Casimir inequalities for a spin-(1, ½, ½) Heisenberg strip with three sites, three pentagons and two hexagons per cell

Each cell n ∈ ℤ has spins aₙ, bₙ and cₙ of lengths 1, ½ and ½ (ħ = 1), and

H = Σₙ [aₙ·bₙ + cₙ·aₙ₊₂ + aₙ·aₙ₊₁ + bₙ·cₙ + bₙ·cₙ₊₁].

Bound the ground-state energy per cell, e, in exact rationals by adding angular momenta.

Bounds and percentage ranges are rounded outwards (lower ends down, upper ends up), but a fraction's decimal after ≈ is rounded to the nearest. The gap and percentages come from the printed bounds.

Averaged over n, let x = ⟨aₙ·bₙ + cₙ·aₙ₊₂⟩/2, y = ⟨aₙ·aₙ₊₁⟩, z = ⟨bₙ·cₙ⟩ and u = ⟨bₙ·cₙ₊₁⟩, so that e = 2x + y + z + u. A block here is two groups of spins, with one coupling inside each and one between them. The pairs in a group of total length A add up to [A(A + 1) − Σs(s + 1)]/2, and groups of lengths A ≥ B have a scalar product in [−B(A + 1), AB]. A block's lowest level, averaged over its images under the lattice's symmetries, is a linear inequality on the means, and a linear program combines these.

Single bonds give x ≥ −1, y ≥ −2, z ≥ −3/4 and u ≥ −3/4, so e ≥ −2 − 2 − 3/4 − 3/4 = −11/2 = −5.5.

Blocks of three spins:
- b₁·(a₁ + c₁) ≥ −½×(3/2 + 1), so x + z ≥ −5/4 (the last optimum had −7/4).
- b₁·(a₁ + c₂) ≥ −½×(3/2 + 1), so x + u ≥ −5/4 (was −7/4).
- a₂·(a₁ + a₃) ≥ −1×(2 + 1), so y ≥ −3/2 (was −2).
Then e = (x + z) + (x + u) + y ≥ −5/4 − 5/4 − 3/2 = −4. An optimal point is x = −3/4, y = −3/2, z = −1/2, u = −1/2.

Blocks of four spins:
- a₃·(c₁ + a₂ + b₃) ≥ −1×(2 + 1), so 2x + y ≥ −3.
- a₂·(a₁ + b₂ + a₃) ≥ −1×(5/2 + 1), so x + 2y ≥ −7/2 (was −15/4).
- b₁·(a₁ + c₁ + c₂) ≥ −½×(2 + 1), so x + z + u ≥ −3/2 (was −7/4).
Then e = (1/3)(2x + y) + (1/3)(x + 2y) + (x + z + u) ≥ −1 − 7/6 − 3/2 = −11/3 ≈ −3.6667. An optimal point is x = −5/6, y = −4/3, z = −5/12, u = −1/4.

Blocks of five spins:
- a₃·(c₁ + a₂ + b₃ + a₄) ≥ −1×(3 + 1), so x + y ≥ −2 (was −13/6).
Then e = (x + y) + (x + z + u) ≥ −2 − 3/2 = −7/2 = −3.5. An optimal point is x = −1/2, y = −3/2, z = −3/4, u = −1/4. Such blocks of six gain nothing in x, y, z and u alone.

Bring in the uncoupled p = ⟨aₙ·cₙ + bₙ·aₙ₊₂⟩/2, q = ⟨bₙ·bₙ₊₁ + cₙ·cₙ₊₁⟩/2 and r = ⟨aₙ·cₙ₊₁ + bₙ·aₙ₊₃⟩/2, which must cancel in the end:
- With a₁ + c₁ + c₂ of length 0, 1 or 2, 4 b₁·(a₁ + c₁ + c₂) + a₁·c₁ + a₁·c₂ + c₁·c₂ is at least 0 − 7/4 = −7/4, −4 − 3/4 = −19/4 or −6 + 5/4 = −19/4, so 4x + 4z + 4u + p + q + r ≥ −19/4.
- With a₁ + c₁ of length ½ or 3/2, 3 b₁·(a₁ + c₁) + a₁·c₁ is at least −9/4 − 1 = −13/4 or −15/4 + 1/2 = −13/4, so 3x + 3z + p ≥ −13/4.
- With a₁ + c₂ of length ½ or 3/2, 3 b₁·(a₁ + c₂) + a₁·c₂ is at least −9/4 − 1 = −13/4 or −15/4 + 1/2 = −13/4, so 3x + 3u + r ≥ −13/4.
- With a₁ + a₂ of length 0, 1 or 2, −2 c₂·(a₁ + a₂) + a₁·a₂ is at least 0 − 2 = −2, −1 − 1 = −2 or −2 + 1 = −1, so y − 2p − 2r ≥ −2.
- b₁·b₂ ≤ ½×½, so q ≤ 1/4.
Then e = (20/23)(x + y) + (5/23)(4x + 4z + 4u + p + q + r) + (1/23)(3x + 3z + p) + (1/23)(3x + 3u + r) + (3/23)(y − 2p − 2r) − (5/23)q ≥ −40/23 − 95/92 − 13/92 − 13/92 − 6/23 − 5/92 = −155/46 ≈ −3.3696. An optimal point is x = −22/23, y = −24/23, z = −21/92, u = −17/92, p = 7/23, q = 1/4, r = 4/23.

All two-group blocks of up to six among nine consecutive spins (ordered a₁, b₁, c₁, a₂, …), with 17 unknowns, give e ≥ −3.0990 from 13 inequalities, a separate certificate that is not printed. The uncoupled p, q and r were picked with hindsight, by trying subsets of the means in this program's certificate.

From above, take products of blocks in which two groups at full length are coupled to their least total spin. The projection theorem gives the moments, and a bond between blocks has their product. Periods of 1, 2 and 3 cells were searched.
- Single spins, repeated every two cells: point a₁, b₂, c₂ up and b₁, c₁, a₂ down. Then x = −1/2, y = −1, z = 1/4 and u = −1/4, so e ≤ −2.
- Pairs: nothing lower was found.
- Up to five spins, repeated every two cells: couple a₁ + c₂ (spin 3/2) with b₁ to total spin 1, pointing up, so that ⟨a₁·b₁⟩ = −5/6, ⟨b₁·c₂⟩ = −5/12, ⟨aᶻ₁⟩ = 5/6, ⟨cᶻ₂⟩ = 5/12 and ⟨bᶻ₁⟩ = −1/4; likewise a₂ + c₃ with b₂, pointing down. Then x = (−2×5/6 − 2×25/72)/4 = −85/144, y = −25/36, z = 5/48 and u = −5/12, so e ≤ −35/16 = −2.1875.

Numerically, locally translation-invariant density matrices on 9 spins certify e ≥ −2.939 (0.4 s for the best cluster tried), and a matrix-product state of bond dimension 32 certifies e ≤ −2.759 (2 s). The gap between the rational bounds −3.0990 (from all two-group blocks) and −35/16 is 0.912, about 33% of |e| ≈ 2.759. By the numerical bounds, the rational lower bound's own error is 17 to 38% of that gap.

The matrix-product state has x = −0.5955, y = −1.1540, z = 0.0818, u = −0.4961, p = −0.3056, q = −0.0825 and r = 0.3639 (uncertified). Its excess over −155/46, which includes its own error, is the sum of each inequality's slack times its multiplier:

inequality | slack | multiplier | product
x + y ≥ −2 | 0.2505 | 20/23 | 0.2178
4x + 4z + 4u + p + q + r ≥ −19/4 | 0.6866 | 5/23 | 0.1493
3x + 3z + p ≥ −13/4 | 1.4033 | 1/23 | 0.0610
3x + 3u + r ≥ −13/4 | 0.3391 | 1/23 | 0.0147
y − 2p − 2r ≥ −2 | 0.7294 | 3/23 | 0.0951
q ≤ 1/4 | 0.3325 | 5/23 | 0.0723

These products, from the rounded means, add up to 0.6102.

With coupling J on the u bonds, e = 2x + y + z + Ju. Leaving out the uncoupled pairs, the inequalities above give:

J | optimal x, y, z, u | e ≥
0 to 1 | −1/2, −3/2, −3/4, −1/4 | −13/4 − (1/4)J
1 to 4 | −1/2, −3/2, −1/4, −3/4 | −11/4 − (3/4)J